Ground-state bootstrap of two coupled Kerr oscillators with three-photon driving

Bosonic modes a and b have, with no cut-off on the number of quanta,
  H = a†²a² − 3a†a + 0.5(a†³ + a³) + b†²b² − 3b†b + 0.5(b†³ + b³) + 0.25(a†b + b†a) + 2a†b†ab.
Bound its lowest eigenvalue E₀ on both sides.

Bounds, including derived ones, are rounded outwards (lower ones down, upper ones up). Widths, growth factors and percentages come from the printed numbers, and keep two significant digits.

H conserves a†a + b†b modulo 3. Means are taken in a ground state, averaged over all phase rotations that fix H, (a, b) → (b, a) and complex conjugation, so they are real. The equations of motion are
  [a, H] = 2a†a² + 2b†ab + 1.5a†² − 3a + 0.25b
  [b, H] = 2a†ab + 2b†b² + 1.5b†² + 0.25a − 3b
Stationarity, ⟨[O, H]⟩ = 0, gives
  O = a³: 6⟨a†a⁴⟩ + 6⟨b†a³b⟩ + 4.5⟨a†²a²⟩ − 3⟨a³⟩ + 0.75⟨a²b⟩ + 9⟨a†a⟩ + 3 = 0
  O = b³: 6⟨a†ab³⟩ + 6⟨b†b⁴⟩ + 4.5⟨b†²b²⟩ + 0.75⟨ab²⟩ − 3⟨b³⟩ + 9⟨b†b⟩ + 3 = 0
No operator lowers the ground energy, so ⟨O†[H, O]⟩ ≥ 0:
  O = a: −2⟨a†²a²⟩ − 2⟨a†b†ab⟩ − 1.5⟨a³⟩ + 3⟨a†a⟩ − 0.25⟨b†a⟩ ≥ 0
  O = a†: 2⟨a†²a²⟩ + 2⟨a†b†ab⟩ + 1.5⟨a³⟩ + ⟨a†a⟩ + 0.25⟨b†a⟩ + 2⟨b†b⟩ − 3 ≥ 0
  O = a†a: −4.5⟨a³⟩ − 0.25⟨b†a⟩ ≥ 0
  O = a†b: 1.5⟨b†a³b⟩ − 1.5⟨a†ab³⟩ − 0.25⟨a†b†a²⟩ + 0.25⟨b†²ab⟩ − 1.5⟨b³⟩ − 0.25⟨b†a⟩ ≥ 0

For a short certificate, H equals −9 + Σ v†Gv, where the positive pivots of G's Gaussian elimination show that it is a sum of squares:
  v = (b†b, b†a, a†a, 1), G = [0.59, −0.067, 0.5925, −2.11; −0.067, 0.015, −0.07, 0.247; 0.5925, −0.07, 0.6, −2.1325; −2.11, 0.247, −2.1325, 7.72], pivots ≈ 0.59, 0.0074, 0.0040, 0.14
    v†Gv = 0.6a†²a² − 0.07(a†²ab + a†b†a²) + 1.2a†b†ab − 0.067(a†b†b² + b†²ab) + 0.59b†²b² − 3.65a†a + 0.18(a†b + b†a) − 3.63b†b + 7.72
  v = (b², ab, a², b†, a†), G = [0.41, 0.067, 0, 0.5, 0.02; 0.067, 0.8, 0.07, −0.02, −0.02; 0, 0.07, 0.4, 0.02, 0.5; 0.5, −0.02, 0.02, 0.63, 0.07; 0.02, −0.02, 0.5, 0.07, 0.65], pivots ≈ 0.41, 0.79, 0.39, 0.0050, 0.0019
    v†Gv = 0.4a†²a² + 0.07(a†²ab + a†b†a²) + 0.8a†b†ab + 0.067(a†b†b² + b†²ab) + 0.41b†²b² + 0.5(a†³ + a³) + 0.5(b†³ + b³) + 0.65a†a + 0.07(a†b + b†a) + 0.63b†b + 1.28
So E₀ ≥ −9. With squares only, the optimum has ⟨(a†a + b†b − 3)(a†a + b†b − 4)⟩ = −0.24, which no whole number of quanta allows. Imposing the sign of such products, near the mean numbers that diagonalization gives for the Kerr modes and their total, closes 4.0% of its distance from the best upper bound found below.

By themselves, squares O†O with O above degree 2 add nothing, since their leading terms can't cancel. They count in the rows that impose both ⟨O†O⟩ ≥ 0 and ⟨O†[H, O]⟩ ≥ 0, which do not use the products. The table has the least and greatest ⟨H⟩ that the constraints allow, for all O up to a degree, from exactly checked semidefinite duals. The width between them is relative to 0.955, the best upper bound's gain over the best coherent state, whose energy is about −5.312.

constraints | free moments | lower | upper | width | seconds
squares only | 8 | −8.792 | none | — | 0.03
squares and such products | 8 | −8.692 | none | — | 0.05
both, degree 2 | 13 | −8.792 | −2.193 | 6.9 | 0.07
both, degree 3 | 28 | −6.688 | −3.383 | 3.5 | 0.1
both, degree 4 | 50 | −6.299 | −5.276 | 1.1 | 0.6
both, degree 5 | 77 | −6.267296 | −5.941 | 0.34 | 3
both, degree 6 | 115 | −6.267240887 | −6.2672365 | 4.6×10⁻⁶ | 21

A trial state with 30 oscillator states a mode gives E₀ ≤ −6.267240886. With constraints left out at degree 5, each bound's distance from the opposite end of the best interval, [−6.267240887, −6.267240886], grows by the factor in brackets:

restriction | lower | upper
O above degree 2 only annihilates | −7.596 (×24000) | −2.878 (×10)
O above degree 2 has at most one creation operator | −6.386 (×2200) | −4.790 (×4.5)
no O above degree 2 mixes modes | −7.362 (×20000) | −2.834 (×11)
⟨O†[H, O]⟩ ≥ 0 only to degree 4, stationarity kept | −6.26742 (×3.2) | −5.730 (×1.6)
⟨O†O⟩ only to degree 4 | −6.26790 (×12) | −5.877 (×1.2)

With ⟨H⟩ at most the trial state's energy, the constraints bound other means, beside uncertified values.

mean of | certified at degree 5 | an optimum with squares only
a†a | [1.30089, 1.30102] | 1.75
a†²a² | [2.41437, 2.41492] | 4.31
a†b + b†a | [−1.9220, −1.9208] | −0.78
a†b†ab | [0.50849, 0.50880] | 0.097

The best coherent state, rounded to a = −1.7 and b = 0.2, gives E₀ ≤ −5.280. On the Fock states |0, 2⟩, |0, 5⟩, |1, 1⟩, |2, 0⟩, |5, 0⟩,
  H = [−4, √15, 0.25√2, 0, 0; √15, 5, 0, 0, 0; 0.25√2, 0, −4, 0.25√2, 0; 0, 0, 0.25√2, −4, √15; 0, 0, 0, √15, 5],
and the vector (1, −0.37, −0.45, 1, −0.37) gives E₀ ≤ −5.57. The ratio ⟨a†²a²⟩/⟨a†a⟩² is in [1.4263, 1.4270], so the quanta are bunched. The covariance of a†a and b†b is negative, in [−1.18417, −1.18351].